Freezing one spin at a time: a lower bound for a C₁₂H₁₂ dianion with one hexagon in the Hubbard model

The neutral parent is C₁₂H₁₂, with the SMILES C=CC=CC=C1C=CC=CC1=C. Its 12 carbons, numbered in that order, have one π orbital each, and the 12 bonds are 1–2–…–12 and 6–11. The Hamiltonian is H = −Σ tᵢⱼhᵢⱼ + U Σ nᵢ↑nᵢ↓, where hᵢⱼ = Σσ (c†ᵢσ cⱼσ + h.c.) hops along a bond. The hopping tᵢⱼ is 0.9 on 2–3, 4–5, 6–7, 6–11, 8–9 and 10–11, and 1.1 on the other bonds, with U = 6.

We bound E₀, the lowest energy of this finite lattice model with 14 π electrons, from below using only 12×12 matrices.

Bounds are rounded outwards (lower ones down, upper ones up), unless marked “about”. Gaps and percentages come from the printed numbers.

The Hückel levels are ±2.193, ±1.748, ±1.341, ±1.272, ±0.859 and ±0.315, so 14 free electrons close a shell below a gap of 0.544. Minimizing the one-body part and the interaction separately gives about −2.83. From above, the best determinant found, which breaks spin symmetry with |n↑ − n↓| up to 0.92, gives 6.273 and a Lanczos vector of spin 0 over 627,264 determinants gives E₀ ≤ 4.148, a correlation energy of 2.125.

Every multiplet has a state with seven electrons of each spin. Write H = H↑ + H↓, where H↑ has the up spins' one-body terms and half of the interaction. The down electrons don't move in H↑ (a Falicov–Kimball model), so its minimum is found by freezing them on seven atoms, raising those by 3, and filling the lowest seven levels. H↓ has the same minimum. There are 792 patterns, and all were bounded in interval arithmetic in 0.06 s. These are the lowest eight and the highest two. A bond is cut if just one of its ends holds a frozen electron.

frozen on | equivalent patterns | bonds cut | moving electrons there | energy ≥
{2, 5, 6, 7, 8, 9, 11} | 1 | 6 | 2.39 | 1.4479
{2, 5, 6, 7, 9, 10, 11} | 1 | 6 | 2.38 | 1.4593
{2, 4, 6, 7, 9, 10, 11} | 1 | 8 | 2.45 | 1.4705
{3, 5, 6, 7, 8, 9, 11} | 1 | 6 | 2.36 | 1.4768
{2, 4, 6, 7, 8, 9, 11} | 1 | 8 | 2.45 | 1.4788
{2, 4, 6, 7, 8, 10, 11} | 1 | 8 | 2.44 | 1.4849
{2, 4, 7, 8, 9, 10, 11} | 1 | 7 | 2.44 | 1.4871
{2, 4, 6, 8, 9, 10, 11} | 1 | 8 | 2.45 | 1.4911
{1, 3, 5, 8, 9, 10, 12} | 1 | 8 | 2.55 | 2.3960
{1, 3, 5, 7, 8, 10, 12} | 1 | 10 | 2.59 | 2.4235

With {2, 5, 6, 7, 8, 9, 11} frozen, the filled levels are −1.320, −0.766, −0.355, −0.187, 0.741, 1.350 and 1.985, and the next is 3.175. Before rounding, the filled levels add up to the table's first energy, so E₀ ≥ 2×1.4479 = 2.8958. That closes 82% of the distance from −2.83 to the upper bound and leaves 59% of the correlation energy.

Nothing yet makes the frozen and the moving electrons share one density, as the two spins do at Sᶻ = 0 in any multiplet. Adding Σ wᵢ(nᵢ↑ − nᵢ↓) to H↑ and subtracting it from H↓ leaves H unchanged, and keeps the halves mirror images. A moving electron now pays wᵢ and a frozen one −wᵢ. The table gives densities per spin and atom for the pattern above, each rounded on its own, and tuned values of w, with w₁ = 0.

atom | frozen | moving | trial state | w
1 | 0 | 0.92 | 0.55 | 0
2 | 1 | 0.15 | 0.56 | −0.09
3 | 0 | 0.93 | 0.61 | −0.07
4 | 0 | 0.94 | 0.59 | −0.08
5 | 1 | 0.28 | 0.61 | −0.05
6 | 1 | 0.53 | 0.60 | −0.13
7 | 1 | 0.38 | 0.58 | −0.06
8 | 1 | 0.52 | 0.59 | −0.09
9 | 1 | 0.27 | 0.57 | −0.09
10 | 0 | 0.89 | 0.58 | −0.08
11 | 1 | 0.25 | 0.59 | −0.15
12 | 0 | 0.94 | 0.57 | 0.03

lowest patterns now | bonds cut | filled levels' sum ≥ | Σw over the pattern | energy ≥
{3, 6, 7, 8, 9, 10, 12} | 6 | 1.1838 | −0.49 | 1.6738
{1, 2, 4, 5, 6, 9, 12} | 7 | 1.2654 | −0.41 | 1.6754
{1, 2, 5, 7, 10, 11, 12} | 7 | 1.2775 | −0.4 | 1.6775
{1, 2, 3, 4, 5, 7, 12} | 4 | 1.3577 | −0.32 | 1.6777
{3, 6, 7, 8, 10, 11, 12} | 5 | 1.1286 | −0.55 | 1.6786
{1, 2, 3, 4, 6, 9, 12} | 7 | 1.2516 | −0.43 | 1.6816

So E₀ ≥ 2×1.6738 = 3.3476, and the gap shrinks by 36%, to 38% of the correlation energy. For other U and electron numbers N the same steps give:

U | N | a lowest pattern at w = 0 | bonds cut | E₀ ≥ | with tuned w | E₀ ≤ (determinant)
−4 | 14 | {1, 3, 5, 6, 8, 10, 12} | 11 | −35.693 | −35.382 | −33.238
0.5 | 14 | {2, 4, 6, 7, 8, 9, 11} | 8 | −12.979 | −12.846 | −12.766
2 | 14 | {2, 4, 6, 7, 8, 9, 11} | 8 | −7.959 | −7.566 | −6.606
4 | 14 | {2, 4, 6, 7, 9, 10, 11} | 8 | −2.178 | −1.721 | 0.718
8 | 14 | {2, 5, 6, 7, 8, 9, 11} | 6 | 7.520 | 7.974 | 11.056
16 | 14 | {2, 3, 4, 5, 6, 7, 11} | 4 | 24.536 | 24.950 | 27.912
6 | 12 | {1, 3, 5, 7, 9, 11} | 12 | −6.402 | −6.402 | −3.922
6 | 16 | {3, 4, 6, 7, 8, 9, 10, 11} | 4 | 13.060 | 13.626 | 16.860